From DQG towards DQG+T1+T2, one inequality at a time: triplet BC⁻, (4e, 5o)

The bond length is set to 1.43 Å. H is the Coulomb Hamiltonian of 4 electrons in the 5 natural orbitals of a ³B₂ CASSCF/cc-pVDZ solution, with 4 inner orbitals (4 a₁) kept full. This finite model is defined by its integrals in double precision, and its lower bounds say nothing about the continuum.

Orbitals (C2v labels; main atomic weights):
1 (b₁): π; C 2p 50%, B 2p 49%
2 (a₁): σ on B; B 2p 52%, B 2s 39%
3 (b₂): π; B 2p 52%, C 2p 47%
4 (b₁): π*; C 2p 50%, B 2p 49%
5 (b₂): π*; C 2p 53%, B 2p 46%

The determinant Φ with occupations |21100⟩ and unpaired spins up lies at −62.3251 hartree. E is H's lowest triplet eigenvalue, in millihartree (mEh) from there, and −E will be called the correlation energy. Starting from the DQG lower bound, how much does each short violated inequality of type T1 or T2 buy?

Energy bounds are rounded outwards (lower ones down, upper ones up). The gaps and percentages that follow come from the printed numbers.

⟨H⟩ is linear in the one- and two-electron density matrices (the moments), so its minimum under conditions that every state obeys is a lower bound, here certified in interval arithmetic. The minimizing moments are called the optimum. With annihilators a, occupations n = a†a and their total N, ⟨B†B⟩ ≥ 0 for any linear combination B of monomials aa (D), a†a† (Q) or a†a (G). For aaa (T1) or a†aa (T2), the three-electron terms cancel in ⟨B†B + BB†⟩ ≥ 0. With S_z = S = 1, the sum rules are ⟨X(N↑ − 3)⟩ = ⟨X(N↓ − 1)⟩ = ⟨XS₊⟩ = 0 for X = 1 or a†a.

Full CI (12 ³B₂ functions) gives a state Ψ with the leading weights |21100⟩ 0.936, |01120⟩ 0.027, |11011⟩ 0.021, |11110⟩ 0.014, |01102⟩ 0.00040 and occupations 1.908, 1.000, 0.979, 0.091, 0.022. Another triplet lies only about 0.56 mEh higher, so an optimum may resemble a mixture of states more than Ψ. Ψ proves E ≤ −41.2093 and is numerically exact, so a lower bound's gap to that is its own slack. DQG gives E ≥ −43.97, a gap of 6.7% of the correlation energy, and DQG+T1+T2 gives E ≥ −41.2995 (0.22%, in 0.4 s). Each step below finds a few monomials that expose a violation in the last optimum, imposes the condition on all their combinations (a small block of its matrix), and minimizes again. Progress is given as a share of the way from DQG to DQG+T1+T2. Moments are uncertified, and those of the DQG optimum include the occupations 1.485, 1.000, 1.385, 0.070, 0.061.

Step 1. The optimum violates T1 on orbitals 1, 3 [π] and 4, 5 [π*]. Take B₁ = a₅↓a₅↑a₁↑ and B₂ = a₅↓a₄↑a₃↑ (braces are anticommutators).
rounded mean of | Ψ | DQG
{B₁†, B₁} = n₁↑n₅↑n₅↓ + (1−n₁↑)(1−n₅↑)(1−n₅↓) = 1 − n₁↑ − n₅↑ − n₅↓ + n₁↑n₅↑ + n₁↑n₅↓ + n₅↑n₅↓ | 0.0296 | 0.0334
{B₂†, B₂} = n₃↑n₄↑n₅↓ + (1−n₃↑)(1−n₄↑)(1−n₅↓) | 0.0126 | 0.0093
{B₁†, B₂} = [n₅↓ + (1−n₅↓)]a†₁↑a†₅↑a₄↑a₃↑ = a†₁↑a†₅↑a₄↑a₃↑ | −0.0186 | −0.0208
In the last column the cross term's size exceeds the Cauchy–Schwarz limit √(0.0334×0.0093) = 0.0176. For B = B₁ + 2B₂, ⟨B†B + BB†⟩ = 0.0334 + 4×0.0093 − 4×0.0208 = −0.0126, against 0.0056 in Ψ. Then E ≥ −43.75, up by 0.22, and 8.2% of the way.

Step 2. The optimum violates T2 on orbitals 1 [π] and 2 [σ on B]. For B = a†₁↑a₂↓a₂↑, {B†, B} = (1−n₁↑)n₂↑n₂↓ + n₁↑(1−n₂↑)(1−n₂↓) = n₁↑ − n₁↑n₂↑ − n₁↑n₂↓ + n₂↑n₂↓ has the rounded mean 0.0000 in Ψ, but −0.0013 in that optimum. Then E ≥ −43.73, up by 0.02, and 9.0% of the way.

Step 3. The optimum violates T1 on orbitals 3 [π] and 4, 5 [π*]. Take B₁ = a₅↓a₄↑a₃↑ and B₂ = a₅↑a₄↓a₃↑.
rounded mean of | Ψ | after step 2
{B₁†, B₁} = n₃↑n₄↑n₅↓ + (1−n₃↑)(1−n₄↑)(1−n₅↓) = 1 − n₃↑ − n₄↑ − n₅↓ + n₃↑n₄↑ + n₃↑n₅↓ + n₄↑n₅↓ | 0.0126 | 0.0114
{B₂†, B₂} = n₃↑n₄↓n₅↑ + (1−n₃↑)(1−n₄↓)(1−n₅↑) | 0.0010 | 0.0006
{B₁†, B₂} = [n₃↑ + (1−n₃↑)]a†₄↑a†₅↓a₅↑a₄↓ = a†₄↑a†₅↓a₅↑a₄↓ | −0.0034 | −0.0042
In the last column the cross term's size exceeds the Cauchy–Schwarz limit √(0.0114×0.0006) = 0.0026. For B = B₁ + 2B₂, ⟨B†B + BB†⟩ = 0.0114 + 4×0.0006 − 4×0.0042 = −0.0030, against 0.0030 in Ψ. Then E ≥ −43.68, up by 0.05, and 11% of the way.

Step 4. The optimum violates T1 on orbitals 1, 3 [π] and 4, 5 [π*]. Take B₁ = a₅↑a₄↓a₄↑ and B₂ = a₄↓a₃↑a₁↑.
rounded mean of | Ψ | after step 3
{B₁†, B₁} = n₄↑n₄↓n₅↑ + (1−n₄↑)(1−n₄↓)(1−n₅↑) = 1 − n₄↑ − n₄↓ − n₅↑ + n₄↑n₄↓ + n₄↑n₅↑ + n₄↓n₅↑ | 0.9363 | 0.9309
{B₂†, B₂} = n₁↑n₃↑n₄↓ + (1−n₁↑)(1−n₃↑)(1−n₄↓) | 0.0101 | 0.0088
{B₁†, B₂} = −[n₄↓ + (1−n₄↓)]a†₄↑a†₅↑a₃↑a₁↑ = −a†₄↑a†₅↑a₃↑a₁↑ | 0.0857 | 0.0957
In the last column the cross term's size exceeds the Cauchy–Schwarz limit √(0.9309×0.0088) = 0.0905. For B = B₁ − 9B₂, ⟨B†B + BB†⟩ = 0.9309 + 81×0.0088 − 18×0.0957 = −0.0789, against 0.2118 in Ψ. Then E ≥ −43.66, up by 0.02, and 12% of the way.

Step 5. The optimum violates T1 on orbitals 1, 3 [π] and 4, 5 [π*]. Take B₁ = a₅↓a₅↑a₄↑, B₂ = a₃↓a₃↑a₁↑ and B₃ = a₅↓a₃↑a₁↑, with {B₁†, B₂} = 0.
rounded mean of | Ψ | after step 4
{B₁†, B₁} = n₄↑n₅↑n₅↓ + (1−n₄↑)(1−n₅↑)(1−n₅↓) = 1 − n₄↑ − n₅↑ − n₅↓ + n₄↑n₅↑ + n₄↑n₅↓ + n₅↑n₅↓ | 0.9385 | 0.9297
{B₂†, B₂} = n₁↑n₃↑n₃↓ + (1−n₁↑)(1−n₃↑)(1−n₃↓) | 0.0079 | 0.3938
{B₃†, B₃} = n₁↑n₃↑n₅↓ + (1−n₁↑)(1−n₃↑)(1−n₅↓) | 0.0079 | 0.0106
{B₁†, B₃} = [n₅↓ + (1−n₅↓)]a†₄↑a†₅↑a₃↑a₁↑ = a†₄↑a†₅↑a₃↑a₁↑ | −0.0857 | −0.0964
{B₂†, B₃} = [n₁↑n₃↑ − (1−n₁↑)(1−n₃↑)]a†₃↓a₅↓ = −(1 − n₁↑ − n₃↑)a†₃↓a₅↓ | 0.0000 | 0.0324
For B = B₁ − B₂ + 9B₃, the last column gives ⟨B†B + BB†⟩ = 0.9297 + 0.3938 + 81×0.0106 − 18×0.0964 − 18×0.0324 = −0.1363, against 0.0437 in Ψ. Then E ≥ −43.61, up by 0.05, and 13% of the way.

Step 6. The optimum violates T1 on orbitals 1, 3 [π] and 4, 5 [π*]. Take B₁ = a₅↓a₄↑a₃↑ and B₂ = a₄↓a₄↑a₁↑.
rounded mean of | Ψ | after step 5
{B₁†, B₁} = n₃↑n₄↑n₅↓ + (1−n₃↑)(1−n₄↑)(1−n₅↓) = 1 − n₃↑ − n₄↑ − n₅↓ + n₃↑n₄↑ + n₃↑n₅↓ + n₄↑n₅↓ | 0.0126 | 0.0113
{B₂†, B₂} = n₁↑n₄↑n₄↓ + (1−n₁↑)(1−n₄↑)(1−n₄↓) | 0.0005 | −0.0003
{B₁†, B₂} = [n₄↑ + (1−n₄↑)]a†₃↑a†₅↓a₄↓a₁↑ = a†₃↑a†₅↓a₄↓a₁↑ | −0.0022 | −0.0038
The last column's −0.0003 for B₂ is already impossible, and the cross term makes it worse. For B = B₁ + 2B₂, ⟨B†B + BB†⟩ = 0.0113 − 4×0.0003 − 4×0.0038 = −0.0051, against 0.0058 in Ψ. Then E ≥ −43.50, up by 0.11, and 18% of the way.

Step 7. The optimum violates T1 on orbitals 1, 3 [π] and 4, 5 [π*]. Take B₁ = a₅↑a₄↓a₄↑, B₂ = a₄↓a₃↑a₁↑ and B₃ = a₅↑a₃↓a₃↑.
rounded mean of | Ψ | after step 6
{B₁†, B₁} = n₄↑n₄↓n₅↑ + (1−n₄↑)(1−n₄↓)(1−n₅↑) = 1 − n₄↑ − n₄↓ − n₅↑ + n₄↑n₄↓ + n₄↑n₅↑ + n₄↓n₅↑ | 0.9363 | 0.9311
{B₂†, B₂} = n₁↑n₃↑n₄↓ + (1−n₁↑)(1−n₃↑)(1−n₄↓) | 0.0101 | 0.0100
{B₃†, B₃} = n₃↑n₃↓n₅↑ + (1−n₃↑)(1−n₃↓)(1−n₅↑) | 0.0010 | 0.0015
{B₁†, B₂} = −[n₄↓ + (1−n₄↓)]a†₄↑a†₅↑a₃↑a₁↑ = −a†₄↑a†₅↑a₃↑a₁↑ | 0.0857 | 0.0967
{B₁†, B₃} = [n₅↑ + (1−n₅↑)]a†₄↑a†₄↓a₃↓a₃↑ = a†₄↑a†₄↓a₃↓a₃↑ | 0.0000 | −0.0126
{B₂†, B₃} = −[n₃↑ + (1−n₃↑)]a†₁↑a†₄↓a₅↑a₃↓ = −a†₁↑a†₄↓a₅↑a₃↓ | −0.0004 | −0.0036
For B = B₁ − 8B₂ − 6B₃, the last column gives ⟨B†B + BB†⟩ = 0.9311 + 64×0.0100 + 36×0.0015 − 16×0.0967 + 12×0.0126 − 96×0.0036 = −0.1165, against 0.2091 in Ψ. Then E ≥ −43.43, up by 0.07, and 20% of the way.

Step 8. The optimum violates T1 on orbitals 1, 3 [π] and 4, 5 [π*]. Take B₁ = a₅↑a₁↓a₁↑, B₂ = a₄↑a₃↑a₁↓ and B₃ = a₄↓a₃↑a₁↑.
rounded mean of | Ψ | after step 7
{B₁†, B₁} = n₁↑n₁↓n₅↑ + (1−n₁↑)(1−n₁↓)(1−n₅↑) = 1 − n₁↑ − n₁↓ − n₅↑ + n₁↑n₁↓ + n₁↑n₅↑ + n₁↓n₅↑ | 0.0275 | 0.0283
{B₂†, B₂} = n₁↓n₃↑n₄↑ + (1−n₁↓)(1−n₃↑)(1−n₄↑) | 0.0147 | 0.0162
{B₃†, B₃} = n₁↑n₃↑n₄↓ + (1−n₁↑)(1−n₃↑)(1−n₄↓) | 0.0101 | 0.0101
{B₁†, B₂} = −[n₁↓ + (1−n₁↓)]a†₁↑a†₅↑a₄↑a₃↑ = −a†₁↑a†₅↑a₄↑a₃↑ | 0.0186 | 0.0193
{B₁†, B₃} = [n₁↑ + (1−n₁↑)]a†₁↓a†₅↑a₄↓a₃↑ = a†₁↓a†₅↑a₄↓a₃↑ | −0.0147 | −0.0127
{B₂†, B₃} = [n₃↑ + (1−n₃↑)]a†₁↓a†₄↑a₄↓a₁↑ = a†₁↓a†₄↑a₄↓a₁↑ | −0.0078 | −0.0031
For B = B₁ − B₂ + B₃, the last column gives ⟨B†B + BB†⟩ = 0.0283 + 0.0162 + 0.0101 − 2×0.0193 − 2×0.0127 + 2×0.0031 = −0.0032, against 0.0013 in Ψ. Then E ≥ −43.36, up by 0.07, and 23% of the way.

Some later steps, taken in the same way:
step | type | the block's lowest eigenvalue | E ≥ | of the way | gap over −E
10 | T1 | −0.00061 | −43.30 | 25% | 5.1%
15 | T1 | −0.00035 | −43.09 | 33% | 4.6%
20 | T1 | −0.00074 | −42.92 | 39% | 4.2%
30 | T1 | −0.00019 | −42.83 | 43% | 3.9%
40 | T1 | −0.00014 | −42.80 | 44% | 3.9%

At step 10, withdrawing the block of step 1, 2, 3, 4, 5, 6, 7 or 8 would cost under 0.01, under 0.01, 0.19, under 0.01, 0.18, 0.12, 0.10 or 0.07 mEh. After step 40, the whole matrices still have an eigenvalue of −0.0014 in T1 and −0.0054 in T2.